# Onsager's bound, improved by the squares of the random-phase approximation: one C–O π bond and two lone pairs of thymine

Thymine (C₅H₆N₂O₂, SMILES Cc1c[nH]c(=O)[nH]c1=O, with its heavy atoms numbered from the left). Its heavy atoms lie in the xy plane. Bond lengths in Å: C5–O6 1.21. We keep 6 electrons in 4 localized RHF/6-31G orbitals, and freeze the other 60. Filled in the mean field: 1 = sp(O6), 2 = πz(C5–O6), 3 = p(O6). Empty: 4 = πz*(C5–O6).

H = Σ h_pq E_pq + ½ Σ (pq|rs) (E_pq E_rs − δ_qr E_ps), where E_pq = a†_p↑ a_q↑ + a†_p↓ a_q↓. It is defined by these rounded integrals, in units of 5 millihartree, with h_pq = h_qp and (pq|rs) = (qp|rs) = (rs|pq). Any others are zero.
h11 = −833, h22 = −698, h33 = −742, h44 = −449, h24 = 142
(11|11) = 174, (11|22) = 125, (11|33) = 140, (11|44) = 85, (22|22) = 124, (22|33) = 120, (22|44) = 95, (33|33) = 146, (33|44) = 87, (44|44) = 103
(12|12) = 16, (13|13) = 21, (14|14) = 8, (23|23) = 6, (24|24) = 25, (34|34) = 2
(11|24) = −38, (22|24) = −23, (33|24) = −28, (44|24) = 5
(12|14) = −11, (23|34) = −3

Proved bounds are rounded outwards, the gaps between them come from the printed numbers, and a number after “at most” is rounded up. Means, estimates and other approximate numbers below are rounded one at a time, so a list of them can miss its exact total in the last digit, and one that shows as zero may just be small. The bounds and gains that are used to compare choices come from unrounded coefficients, so a proof with rounded ones can differ from them. Choices that are combined are tuned again together, so their gains do not simply add.

The aim is to bound the lowest energy E of 6 electrons from below, by writing H as nonnegative operators plus a one-electron operator. Write E12 for E_pq with p = 1 and q = 2, n1 = E11, T12 = E12 + E21 and |A|² = A†A.

## The repulsion as a sum of squares

Measure the densities from their mean-field values: δn1 = n1 − 2, δn2 = n2 − 2, δn3 = n3 − 2 and δn4 = n4. Let X_pq be δn_p for p = q and T_pq for p < q, and W = ½ Σ (pq|rs) X_pq X_rs, summed over p ≤ q and r ≤ s. Then H − W = Σ h_pq E_pq + J − S. Here J is the mean field's Hartree potential less its Hartree energy, and S = ½ Σ (pr|rq) E_pq is the self-interaction:
J = −2428 + 878 n1 + 738 n2 + 812 n3 + 534 n4 − 178 T24
S = 109.5 n1 + 85.5 n2 + 87.5 n3 + 69 n4 − 16 T24

Completing the square in each X in turn (a Cholesky factorization) writes W as a sum of squares of Hermitian operators, whose weights are all positive: δn1 87, δn2 17, δn3 11, δn4 14, T12 8.0, T13 11, T14 0.22, T23 3.0, T24 1.4, T34 0.25. Dropping W, as Onsager did, leaves
H ≥ −2428 − 64.5 n1 − 45.5 n2 − 17.5 n3 + 16 n4 − 20 T24
A one-electron operator is least when the lowest eigenvectors of its matrix are filled with two electrons each. Its eigenvalues, rounded down, are −64.5, −51.44, −17.5 and 21.93, so E ≥ −2428 − 2·64.5 − 2·51.44 − 2·17.5 = −2694.88. Here and below, weights and slacks are shown rounded, but the weights' signs and the bounds on the eigenvalues were checked in exact arithmetic.

## A trial state

H is small enough to diagonalize numerically, so we use the ground state and its energy to choose a short trial state, allowing up to seven configurations and 26 determinants in all. For an upper bound, mix these configurations, where |2↑2↓⟩ means a†_1↑ a†_1↓ a†_2↑ a†_3↑ a†_3↓ a†_4↓ acting on the vacuum, and so on:
φ1 = |2220⟩
φ2 = |2022⟩
φ3 = |2↑2↓⟩ − |2↓2↑⟩
The determinant |2220⟩ has the energy −2·833 − 2·698 − 2·742 + 174 + 124 + 146 + 4·125 + 4·140 + 4·120 − 2·16 − 2·21 − 2·6 = −2648. By the Slater–Condon rules, the lower triangle of ⟨φi|H + 2648|φj⟩ is
φ1: 0
φ2: 25, 209
φ3: 2, 58, 222
Take ψ = 50 φ1 − 6 φ2 + φ3. Then ⟨ψ|H + 2648|ψ⟩ = −7750 and ⟨ψ|ψ⟩ = 2538, so E ≤ −2648 − 7750/2538 ≤ −2651.05.

## Where the slack is

Dropping W treats every X as if it could stay at zero. But in |2220⟩ a transition density T_ia, from an orbital i to an emptier orbital a, has ⟨T_ia²⟩ = n_i − n_a, so the loss should be near ½ Σ (n_i − n_a)(ia|ia) = 8 + 25 + 2 = 35. The bounds are in fact about 43.83 apart, of which ⟨W⟩ in ψ is 31.54, and 12.29 is the one-electron operator's mean in ψ above its minimum.

## Squares that nearly vanish on the ground state

The de-excitation E_ia gives zero on the mean-field state, so a square built around it wastes little. With a little T_ia added, w E_ia + c T_ia = (w + c) E_ia + c E_ai has the form of an annihilation operator of the random-phase approximation. For any C = Σ c_pq X_pq and w > 0,
|w E_ia + C|²/w = w E_ai E_ia + ½ (T_ia C + C T_ia) + C²/w + ½ [E_ai − E_ia, C].
The two middle terms come out of W. The commutator is a one-electron operator, by [E_pq, E_rs] = δ_qr E_ps − δ_ps E_rq. The first term has to be paid for by the gap between the two orbitals' levels, which are the coefficients of n_i and n_a in the bound on H above. The operator E_ai E_ia is at most 2, and vanishes if a is empty or i is full, so for any split w = u + v with u, v ≥ 0,
2u (2 − n_i) + 2v n_a − w E_ai E_ia ≥ 0.
Subtracting this from H raises level i by 2u and lowers level a by 2v. For an estimate take C = c T_ia alone. It uses up the term ½ K T_ia² of W, where K = (ia|ia), when c + c²/w = K/2, and its commutator c (n_a − n_i) then gains c for each electron that i has more than a. The levels meet when 2w + 2c reaches their gap Δ, which gives c = KΔ/(2K + 2Δ).

| excitation i → a | K | Δ | c | w | estimated gain |
| --- | --- | --- | --- | --- | --- |
| 1 → 4 | 8 | 80.5 | 3.64 | 36.6 | 7.3 |
| 2 → 4 | 25 | 61.5 | 8.9 | 21.9 | 17.8 |
| 3 → 4 | 2 | 33.5 | 0.94 | 15.8 | 1.9 |

Excitations that share an orbital have to share its distance from the Fermi level, so begin with the best set that share none, leaving out any that gains under a tenth as much as the largest. That is 2 → 4 alone, for an estimated gain of 17.8. Once T_ia² is used up, W can stay positive only if its other terms with T_ia go too. So each further X_pq enters C with about (ia|pq)/(1 + 2c/w), less whatever any other squares already take of that coupling. Since all the levels have to fit around one Fermi level, we take w and its split into u and v from a numerical optimization of every coefficient, and then tune them to suit this rule for C.

For 2 → 4 take u = 5.3 and v = 4.9:
21.2 − 10.6 n2 + 9.8 n4 − 10.2 E42E24 ≥ 0
|10.2 E24 + C24|²/10.2 ≥ 0, with C24 = 7.28 T24 − 15.6 δn1 − 9.5 δn2 − 11.5 δn3 + 2.1 δn4
½ [E42 − E24, C24] = −7.28 n2 + 7.28 n4 − 5.8 T24

Subtract all these nonnegative operators from H. An exact Cholesky factorization confirms that what remains of W is still a sum of squares. Its terms in the T_ia² are roughly
4.0 T14² + 0.024 T24² + 1.0 T34²
Dropping it leaves
H ≥ −2449.2 − 64.5 n1 − 27.62 n2 − 17.5 n3 − 1.08 n4 − 14.2 T24
Its eigenvalues, rounded down, are −64.5, −33.79, −17.5 and 5.08, so E ≥ −2449.2 − 2·64.5 − 2·33.79 − 2·17.5 = −2680.78.

The lower bound is at most 29.73 below the upper bound. Evaluating each nonnegative part in ψ shows where that slack lies.

| part | slack |
| --- | --- |
| the bound on E42E24 | 0.29 |
| the square for 2 → 4 | 6.31 |
| what remains of W | 11.00 |
| the one-electron part | 12.13 |

## What to add next

- A square for another excitation takes its exchange integral out of W, but competes for the same gaps.
- The bound on E_ai E_ia is loose when both electrons have moved from i to a. Squares of pair operators can put that slack to use. A plain square leaves a loss of K − 2c = K²/(K + Δ), which is roughly twice the pair's true correlation energy, so they should win back about half of that.
- Any sum q of the δn is an integer, so q(q + 1) ≥ 0 and q(q − 1) ≥ 0. Subtracting a multiple of the first spends some of W to lower those orbitals' levels, and of the second to raise them, which can leave more room for u and v.
- A leftover term in T_ia lets the one-electron part mix i and a without paying any repulsion. Centring the squares on another density adds that density's potential, which can cancel the term.

With every coefficient optimized numerically, the inequalities used so far would give about −2680.21. The table has a selection of candidates. The last column is how much each candidate would add to that, optimized in the same way (computed, not proved).

| candidate | evidence | gain |
| --- | --- | --- |
| a square for 1 → 4 | what remains of W's T14² term is 7.9 in ψ, and level 4 is now 63.4 above level 1 | 13.68 |
| a square for 3 → 4 | what remains of W's T34² term is 2.0 in ψ, and level 4 is now 16.4 above level 3 | 4.10 |
| pair squares for 2 → 4 | ½ K²/(K + Δ) ≈ 3.61 | 5.15 |
| an upward shift of levels 2 and 4 | now at −27.6 and −1.1 | 0.00 |
| a downward shift of level 3 | now at −17.5 | 0.00 |
| new centres | T24 has the coefficient −14.2, and level 4 is now 26.5 above level 2 | 13.90 |

Go through the best candidates in order of gain, keeping each that still adds enough to those already kept, up to three now and two more in a second and last round. What counts as enough is set afresh in each round, from its best gain and the distance to the upper bound. Take new centres, a square for 1 → 4 and pair squares for 2 → 4, for a bound of about −2656.01.

After that the others would add: a square for 3 → 4, 1.89; an upward shift of levels 2 and 4, 0.09; a downward shift of level 3, 0.00.

Take a square for 3 → 4 as well, for a bound of about −2654.12.

## The improved proof

Start again from Onsager's form of H, with new weights and with operators D in place of the C. The weights are found as before, and the D follow the same rule as the C. With that rule and the rounding, the proof can fall short of the optimized bound.

With the pair operator P_p = a_p↓ a_p↑, the bound on E_ai E_ia still holds after subtracting 2u |P_i†|² + 2v |P_a|². Put in their place 2u |P_i† + t P_a†|² + 2v |P_a + t P_i|², which nearly vanish if −t is near the amplitude for moving the pair from i to a. Since 2 (P_a†P_i + P_i†P_a) = T_ia² − 2 E_ai E_ia + n_a − n_i, 2|P_i|² ≤ n_i and 2|P_a†|² ≤ 2 − n_a, that gives
2u (2 − n_i) + 2v n_a + ½ s (T_ia² + n_a − n_i) + u t² (2 − n_a) + v t² n_i − w E_ai E_ia ≥ 0,
where s = 2 (u + v) t and w = u + v + s. We round u t² and v t² up.

For 2 → 4 take u = 20.6, v = 0 and s = 8.1, so that t ≈ 0.20:
84 − 45.25 n2 + 3.25 n4 + 4.05 T24² − 28.7 E42E24 ≥ 0
|28.7 E24 + D24|²/28.7 ≥ 0, with D24 = 6.82 T24 − 25.8 δn1 − 15.6 δn2 − 19 δn3 + 3.4 δn4
½ [E42 − E24, D24] = −6.82 n2 + 6.82 n4 − 9.5 T24

For 1 → 4 take u = 34.8 and v = 0:
139.2 − 69.6 n1 − 34.8 E41E14 ≥ 0
|34.8 E14 + D14|²/34.8 ≥ 0, with D14 = 3.62 T14 − 9.1 T12
½ [E41 − E14, D14] = −3.62 n1 + 3.62 n4 − 4.55 T24

For 3 → 4 take u = 12 and v = 0:
48 − 24 n3 − 12 E43E34 ≥ 0
|12 E34 + D34|²/12 ≥ 0, with D34 = 0.92 T34 − 2.6 T23
½ [E43 − E34, D34] = −0.92 n3 + 0.92 n4 − 1.3 T24

To recentre, replace each X by X − x in the D and in what remains of W, and each E_ia in its square by E_ia − x_ia/2. These squares stay nonnegative, and the commutators don't change. The x are tuned numerically along with the weights, and x_ia tends to have the opposite sign to the leftover coefficient of T_ia:
−0.1 for δn2, 0.1 for δn4, 0.06 for T24
The old squares minus the new ones is linear in the X, and joins the one-electron part. It is Σ (pq|rs) x_pq (X_rs − ½ x_rs) + ½ Σ (w − 2s) x_ia (T_ia − ½ x_ia). That comes to
30.67075 − 6.28 n1 − 4.28 n2 − 4.98 n3 + 1.1 n4 + 4.675 T24

Subtract all these nonnegative operators from H. An exact Cholesky factorization confirms that what remains of W is still a sum of squares. Its terms in the T_ia² are roughly
0.0034 T14² + 0.0094 T24² + 0.0095 T34²
Dropping it leaves
H ≥ −2668.52925 + 2.44 n1 + 2.29 n2 + 2.44 n3 + 2.49 n4 + 0.025 T24
Its eigenvalues, rounded down, are 2.28, 2.44, 2.44 and 2.49, so E ≥ −2668.52925 + 2·2.28 + 2·2.44 + 2·2.44 = −2654.20925.

The lower bound is at most 3.16 below the upper bound. Evaluating each nonnegative part in ψ shows where that slack lies.

| part | slack |
| --- | --- |
| the bound on E42E24 | 0.25 |
| the square for 2 → 4 | 1.20 |
| the bound on E41E14 | 0.00 |
| the square for 1 → 4 | 0.88 |
| the bound on E43E34 | 0.00 |
| the square for 3 → 4 | 0.17 |
| what remains of W | 0.64 |
| the one-electron part | 0.03 |
| rounding of the total and of the rows above | −0.01 |

## Result

So, rounding outwards, −2654.21 ≤ E ≤ −2651.05 is proved for this Hamiltonian. The window is 3.16 wide (about 16 millihartree), against the 3.05 by which the upper bound lies below the mean-field determinant. Diagonalizing in floating point gives E ≈ −2651.17, which isn't part of the proof.

# The same method for 8 electrons in 5 orbitals of nitric acid

Nitric acid (HNO₃, SMILES O[N+](=O)[O-], with its heavy atoms numbered from the left). It lies in the xy plane. Bond lengths in Å: N–O3 1.19; N–O4 1.17. We keep 8 electrons in 5 localized RHF/6-31G* orbitals, and freeze the other 24. Filled in the mean field: 1 = πz(N–O4), 2 = πz(N–O3), 3 = p(O3), 4 = p(O4). Empty: 5 = πz*(O3–N–O4). The exchange integrals (pq|pq) listed below are rounded up, to keep the repulsion positive.

H = Σ h_pq E_pq + ½ Σ (pq|rs) (E_pq E_rs − δ_qr E_ps), where E_pq = a†_p↑ a_q↑ + a†_p↓ a_q↓. It is defined by these rounded integrals, in units of 5 millihartree, with h_pq = h_qp and (pq|rs) = (qp|rs) = (rs|pq). Any others are zero.
h11 = −738, h22 = −738, h33 = −730, h44 = −728, h55 = −661, h12 = −16, h15 = −11, h25 = −11, h34 = 2
(11|11) = 127, (11|22) = 66, (11|33) = 58, (11|44) = 123, (11|55) = 100, (22|22) = 128, (22|33) = 124, (22|44) = 58, (22|55) = 97, (33|33) = 151, (33|44) = 52, (33|55) = 87, (44|44) = 151, (44|55) = 90, (55|55) = 110
(12|12) = 6, (13|13) = 1, (14|14) = 6, (15|15) = 28, (23|23) = 6, (24|24) = 1, (25|25) = 26, (34|34) = 1, (35|35) = 2, (45|45) = 3
(11|15) = 18, (11|25) = −19, (11|34) = 1, (22|12) = 1, (22|15) = −18, (22|25) = 20, (22|34) = 1, (33|12) = −2, (33|15) = −15, (33|25) = 27, (33|34) = 1, (44|12) = −4, (44|15) = 27, (44|25) = −16, (44|34) = 2, (55|12) = 6, (55|15) = −9, (55|25) = −10
(12|15) = −9, (12|25) = −7, (12|34) = −1, (13|23) = −1, (14|24) = −1, (14|45) = 3, (15|34) = 1, (23|35) = 3, (24|45) = −1, (25|34) = 1

The aim is to bound the lowest energy E of 8 electrons from below, by writing H as nonnegative operators plus a one-electron operator.

## The repulsion as a sum of squares

Measure the densities from their mean-field values: δn1 = n1 − 2, δn2 = n2 − 2, δn3 = n3 − 2, δn4 = n4 − 2 and δn5 = n5. Then H − W = Σ h_pq E_pq + J − S.
J = −3038 + 748 n1 + 752 n2 + 770 n3 + 768 n4 + 748 n5 − 10 T12 + 24 T15 + 24 T25 + 10 T34
S = 84 n1 + 83.5 n2 + 80.5 n3 + 81 n4 + 84.5 n5 − 0.5 T12 + 2.5 T15 + 1.5 T25 + 1.5 T34

Completing the square in each X in turn (a Cholesky factorization) writes W as a sum of squares of Hermitian operators, whose weights are all positive: δn1 64, δn2 47, δn3 15, δn4 16, δn5 4.3, T12 1.4, T13 0.50, T14 3.0, T15 1.9, T23 2.5, T24 0.42, T25 1.5, T34 0.35, T35 0.10, T45 0.60. Dropping W, as Onsager did, leaves
H ≥ −3038 − 74 n1 − 69.5 n2 − 40.5 n3 − 41 n4 + 2.5 n5 − 25.5 T12 + 10.5 T15 + 11.5 T25 + 10.5 T34
Its eigenvalues, rounded down, are −99.71, −51.26, −46.19, −30.25 and 4.89, so E ≥ −3038 − 2·99.71 − 2·51.26 − 2·46.19 − 2·30.25 = −3492.82.

## A trial state

H is small enough to diagonalize numerically, so we use the ground state and its energy to choose a short trial state, allowing up to seven configurations and 26 determinants in all. For an upper bound, mix these configurations, where |↑↓222⟩ means a†_1↑ a†_2↓ a†_3↑ a†_3↓ a†_4↑ a†_4↓ a†_5↑ a†_5↓ acting on the vacuum, and so on:
φ1 = |22220⟩
φ2 = |02222⟩
φ3 = |20222⟩
φ4 = |↑↓222⟩ − |↓↑222⟩
φ5 = |2↑22↓⟩ − |2↓22↑⟩
The determinant |22220⟩ has the energy −2·738 − 2·738 − 2·730 − 2·728 + 127 + 128 + 151 + 151 + 4·66 + 4·58 + 4·123 + 4·124 + 4·58 + 4·52 − 2·6 − 2·1 − 2·6 − 2·6 − 2·1 − 2·1 = −3429. By the Slater–Condon rules, the lower triangle of ⟨φi|H + 3429|φj⟩ is
φ1: 0
φ2: 28, 209
φ3: 26, 6, 212
φ4: 0, −26, −28, 310
φ5: 0, 18, −60, −30, 220
Take ψ = 50 φ1 − 6 φ2 − 6 φ3 − φ4 − φ5. Then ⟨ψ|H + 3429|ψ⟩ = −17494 and ⟨ψ|ψ⟩ = 2576, so E ≤ −3429 − 17494/2576 ≤ −3435.79.

## Where the slack is

Dropping W treats every X as if it could stay at zero. But in |22220⟩ a transition density T_ia, from an orbital i to an emptier orbital a, has ⟨T_ia²⟩ = n_i − n_a, so the loss should be near ½ Σ (n_i − n_a)(ia|ia) = 28 + 26 + 2 + 3 = 59. The bounds are in fact about 57.03 apart, of which ⟨W⟩ in ψ is 49.16, and 7.86 is the one-electron operator's mean in ψ above its minimum. Rounding accounts for the remaining 0.01.

## Squares that nearly vanish on the ground state

| excitation i → a | K | Δ | c | w | estimated gain |
| --- | --- | --- | --- | --- | --- |
| 1 → 5 | 28 | 76.5 | 10.25 | 28.0 | 20.5 |
| 2 → 5 | 26 | 72 | 9.551 | 26.4 | 19.1 |
| 3 → 5 | 2 | 43 | 0.96 | 20.5 | 1.9 |
| 4 → 5 | 3 | 43.5 | 1.403 | 20.3 | 2.8 |

Excitations that share an orbital have to share its distance from the Fermi level, so begin with the best set that share none, leaving out any that gains under a tenth as much as the largest. That is 1 → 5 alone, for an estimated gain of 20.5. Once T_ia² is used up, W can stay positive only if its other terms with T_ia go too. So each further X_pq enters C with about (ia|pq)/(1 + 2c/w), less whatever any other squares already take of that coupling.

For 1 → 5 take u = 20 and v = 0:
80 − 40 n1 − 20 E51E15 ≥ 0
|20 E15 + C15|²/20 ≥ 0, with C15 = 9.49 T15 + 9.2 δn1 − 9.2 δn2 − 7.7 δn3 + 13.9 δn4 − 4.6 δn5 − 4.6 T12 + 0.5 T34
½ [E51 − E15, C15] = −9.49 n1 + 9.49 n5 + 6.9 T15 − 2.3 T25

Subtract all these nonnegative operators from H. An exact Cholesky factorization confirms that what remains of W is still a sum of squares. Its terms in the T_ia² are roughly
0.0070 T15² + 13 T25² + 1.0 T35² + 1.5 T45²
Dropping it leaves
H ≥ −3118 − 24.51 n1 − 69.5 n2 − 40.5 n3 − 41 n4 − 6.99 n5 − 25.5 T12 + 3.6 T15 + 13.8 T25 + 10.5 T34
Its eigenvalues, rounded down, are −83.6, −51.26, −30.25, −13.61 and −3.81, so E ≥ −3118 − 2·83.6 − 2·51.26 − 2·30.25 − 2·13.61 = −3475.44.

The lower bound is at most 39.65 below the upper bound.

| part | slack |
| --- | --- |
| the bound on E51E15 | 0.57 |
| the square for 1 → 5 | 4.20 |
| what remains of W | 27.53 |
| the one-electron part | 7.34 |
| rounding of the total and of the rows above | 0.01 |

## What to add next

With every coefficient optimized numerically, the inequalities used so far would give about −3474.98. The table has a selection of candidates. The last column is how much each candidate would add to that, optimized in the same way (computed, not proved).

| candidate | evidence | gain |
| --- | --- | --- |
| a square for 2 → 5 | what remains of W's T25² term is 19.6 in ψ, and level 5 is now 62.5 above level 2 | 16.49 |
| a square for 3 → 5 | what remains of W's T35² term is 1.9 in ψ, and level 5 is now 33.5 above level 3 | 3.32 |
| a square for 4 → 5 | what remains of W's T45² term is 2.9 in ψ, and level 5 is now 34.0 above level 4 | 1.56 |
| pair squares for 1 → 5 | ½ K²/(K + Δ) ≈ 3.75 | 1.27 |
| a downward shift of levels 1 and 5 | now at −24.5 and −7.0 | 0.00 |
| an upward shift of levels 1 and 5 | now at −24.5 and −7.0 | 0.32 |
| new centres | T25 has the coefficient 13.8, and level 5 is now 62.5 above level 2 | 4.60 |

Take a square for 2 → 5 and new centres, for a bound of about −3454.65. We also tried a square for 3 → 5 on top of the two taken, but the gain was only 1.69.

After that the others would add: a square for 3 → 5, 1.69; a square for 4 → 5, 2.37; pair squares for 1 → 5, 2.56; a downward shift of levels 1 and 5, 0.00; an upward shift of levels 1 and 5, 0.45.

Take pair squares for 1 → 5 and a square for 4 → 5 as well, for a bound of about −3449.81.

## The improved proof

Start again from Onsager's form of H, with new weights and with operators D in place of the C.

For 1 → 5 take u = 12.8, v = 0 and s = 6.8, so that t ≈ 0.27:
53.02 − 29 n1 + 2.49 n5 + 3.4 T15² − 19.6 E51E15 ≥ 0
|19.6 E15 + D15|²/19.6 ≥ 0, with D15 = 7.62 T15 + 10.1 δn1 − 10.1 δn2 − 8.4 δn3 + 15.2 δn4 − 5.1 δn5 − 5.1 T12 + 0.6 T34
½ [E51 − E15, D15] = −7.62 n1 + 7.62 n5 + 7.6 T15 − 2.55 T25

For 2 → 5 take u = 14.8 and v = 0:
59.2 − 29.6 n2 − 14.8 E52E25 ≥ 0
|14.8 E25 + D25|²/14.8 ≥ 0, with D25 = 8.32 T25 − 8.9 δn1 + 9.4 δn2 + 12.7 δn3 − 7.5 δn4 − 4.7 δn5 − 3.3 T12 + 0.5 T34
½ [E52 − E25, D25] = −8.32 n2 + 8.32 n5 − 1.65 T15 + 7.05 T25

For 4 → 5 take u = 11.6 and v = 0:
46.4 − 23.2 n4 − 11.6 E54E45 ≥ 0
|11.6 E45 + D45|²/11.6 ≥ 0, with D45 = 1.34 T45 + 2.4 T14 − 0.8 T24
½ [E54 − E45, D45] = −1.34 n4 + 1.34 n5 + 1.2 T15 − 0.4 T25

To recentre, replace each X by X − x in the D and in what remains of W, and each E_ia in its square by E_ia − x_ia/2. The x are tuned numerically along with the weights, and x_ia tends to have the opposite sign to the leftover coefficient of T_ia:
−0.12 for δn1, −0.16 for δn2, 0.26 for δn5, 0.26 for T12, −0.08 for T25
The old squares minus the new ones is linear in the X, and joins the one-electron part. It is Σ (pq|rs) x_pq (X_rs − ½ x_rs) + ½ Σ (w − 2s) x_ia (T_ia − ½ x_ia). That comes to
18.63632 + 1.72 n1 − 4.52 n2 − 6.86 n3 − 0.4 n4 + 3.44 n5 + 3.52 T12 − 3.96 T15 − 8.012 T25 − 0.62 T34

Subtract all these nonnegative operators from H. An exact Cholesky factorization confirms that what remains of W is still a sum of squares. Its terms in the T_ia² are roughly
0.018 T15² + 0.0028 T25² + 1.0 T35² + 0.0052 T45²
Dropping it leaves
H ≥ −3177.98368 − 35.66 n1 − 36.1 n2 − 47.36 n3 − 16.86 n4 − 13.83 n5 − 21.98 T12 − 0.61 T15 − 0.612 T25 + 9.88 T34
Its eigenvalues, rounded down, are −57.88, −50.29, −13.94, −13.9 and −13.82, so E ≥ −3177.98368 − 2·57.88 − 2·50.29 − 2·13.94 − 2·13.9 = −3450.00368.

The lower bound is at most 14.22 below the upper bound.

| part | slack |
| --- | --- |
| the bound on E51E15 | 0.55 |
| the square for 1 → 5 | 3.00 |
| the bound on E52E25 | 0.43 |
| the square for 2 → 5 | 5.61 |
| the bound on E54E45 | 0.00 |
| the square for 4 → 5 | 0.31 |
| what remains of W | 3.33 |
| the one-electron part | 0.98 |
| rounding of the total and of the rows above | 0.01 |

## Result

So, rounding outwards, −3450.01 ≤ E ≤ −3435.79 is proved for this Hamiltonian. The window is 14.22 wide (about 71 millihartree), against the 6.79 by which the upper bound lies below the mean-field determinant. Diagonalizing in floating point gives E ≈ −3435.89, which isn't part of the proof.